Which solvable potential comes closest to a Jaffe halo?

In the continuum in three dimensions, H = −½∇² + V(r) (ħ = 1, unit mass), with V(r) = −0.5 ln(1 + 1/r). With n radial nodes, bound the levels (n = 0, ℓ = 0), (n = 0, ℓ = 1), (n = 0, ℓ = 2) and (n = 2, ℓ = 0) by pointwise comparison with solvable potentials. Errors, in brackets, are relative to the binding energy.

Bounds are rounded outwards (lower ones down, upper ones up). Errors and the gap come from the printed numbers.

Let U be V plus the centrifugal term. If U − W ≥ c everywhere, min–max puts each level above c plus W's level, and U − W ≤ c puts it below. Each c is proved in interval arithmetic, for rounded parameters. Only some of the forms tried are listed. On each side the last is the best, leaving aside any that barely improves on a simpler one. Errors are measured from the middle of the node count's interval.

For n = 0, ℓ = 0, U = −0.5 ln(1 + 1/r), and a validated node count gives −0.07975 < E < −0.07974.
- The Coulomb form, W = ½[s(s − 1)/r² − b/r], has the level ½[−b²/(2n + 2s)²]. With s = 1 and b = 0.731: W = −0.3655/r and U − W ≥ −0.02218, tightest at r ≈ 2.7. Adding ½[−(0.731/2)²] ≈ −0.06680 gives E ≥ −0.0890 (12%).
- From below, the search found no gain from moving s away from 1 in the Coulomb form.
- Kratzer, with s = 1.23 and b = 0.952: W = 0.14145/r² − 0.476/r and U − W ≤ 0, tightest at r ≈ 1.9 and ∞. Adding ½[−(0.952/2.46)²] ≈ −0.07488 gives E ≤ −0.0748 (6.2%).
- The trigonometric Rosen–Morse form, W = ½[s(s − 1)α²/sin²(αr) − bα cot(αr)], has the level ½[−b²/(2n + 2s)² + α²(n + s)²] inside a wall at π/α. With α = 0.11, s = 1.14 and b = 0.813: W = 0.00096558/sin²(0.11r) − 0.044715 cot(0.11r) and U − W ≤ −0.02175, tightest at r ≈ 1.0 and 4.8. Adding ½[0.1254² − (0.813/2.28)²] ≈ −0.05571 gives E ≤ −0.0774 (2.9%).
The gap is 15%. This is how far the two best curves lie from U:
r | 0.88 | 2 | 3.8 | 6.6 | 10
probability inside r | 2% | 15% | 49% | 85% | 98%
Coulomb, below | 0.0580 | 0.0022 | 0.0016 | 0.0070 | 0.0111
trigonometric Rosen–Morse, above | 0.0007 | 0.0013 | 0.0002 | 0.0006 | 0.0044

For n = 0, ℓ = 1, U = −0.5 ln(1 + 1/r) + 1/r², and a validated node count gives −0.0272625 < E < −0.0272624.
- Coulomb, with s = 2 and b = 0.899: W = 1/r² − 0.4495/r and U − W ≥ −0.002737, tightest at r ≈ 8.9. Adding ½[−(0.899/4)²] ≈ −0.025256 gives E ≥ −0.02800 (2.7%).
- Kratzer, with s = 2.13 and b = 0.993: W = 1.20345/r² − 0.4965/r and U − W ≤ 0.000024, tightest at r ≈ 5.9. Adding ½[−(0.993/4.26)²] ≈ −0.027167 gives E ≤ −0.02714 (0.45%).
- Trigonometric Rosen–Morse, with α = 0.013, s = 2.11 and b = 0.97: W = 0.00019790745/sin²(0.013r) − 0.006305 cot(0.013r) and U − W ≤ −0.0011728, tightest at r ≈ 16. Adding ½[0.02743² − (0.97/4.22)²] ≈ −0.0260411 gives E ≤ −0.027213 (0.18%).

For n = 0, ℓ = 2, U = −0.5 ln(1 + 1/r) + 3/r², and a validated node count gives −0.01306241 < E < −0.01306240.
- Coulomb, with s = 3 and b = 0.95: W = 3/r² − 0.475/r and U − W ≥ −0.000647, tightest at r ≈ 19. Adding ½[−(0.95/6)²] ≈ −0.012535 gives E ≥ −0.01319 (0.98%).
- Kratzer, with s = 3.09 and b = 0.999: W = 3.22905/r² − 0.4995/r and U − W ≤ 0.0000138, tightest at r ≈ 13. Adding ½[−(0.999/6.18)²] ≈ −0.0130654 gives E ≤ −0.013051 (0.087%).
- Trigonometric Rosen–Morse, with α = 0.0029, s = 3.09 and b = 0.997: W = 0.0000271563105/sin²(0.0029r) − 0.00144565 cot(0.0029r) and U − W ≤ −0.00007969, tightest at r ≈ 21. Adding ½[0.008961² − (0.997/6.18)²] ≈ −0.01297303 gives E ≤ −0.0130527 (0.074%).

For n = 2, ℓ = 0, U = −0.5 ln(1 + 1/r), and a validated node count gives −0.011779 < E < −0.011778.
- Coulomb, with s = 1 and b = 0.95: W = −0.475/r and U − W ≥ −0.00065, tightest at r ≈ 19. Adding ½[−(0.95/6)²] ≈ −0.01253 gives E ≥ −0.0132 (12%).
- Kratzer, with s = 1.31 and b = 0.992: W = 0.20305/r² − 0.496/r and U − W ≤ 0, tightest at r ≈ 6.3 and ∞. Adding ½[−(0.992/6.62)²] ≈ −0.011227 gives E ≤ −0.01122 (4.7%).
- Trigonometric Rosen–Morse, with α = 0.011, s = 1.23 and b = 0.947: W = 0.00001711545/sin²(0.011r) − 0.0052085 cot(0.011r) and U − W ≤ −0.001349, tightest at r ≈ 2.1 and 32. Adding ½[0.03553² − (0.947/6.46)²] ≈ −0.010114 gives E ≤ −0.01146 (2.7%).

By these comparisons, the step from (n = 0, ℓ = 2) up to (n = 2, ℓ = 0) is between −0.0002 and 0.0018, which leaves their order open.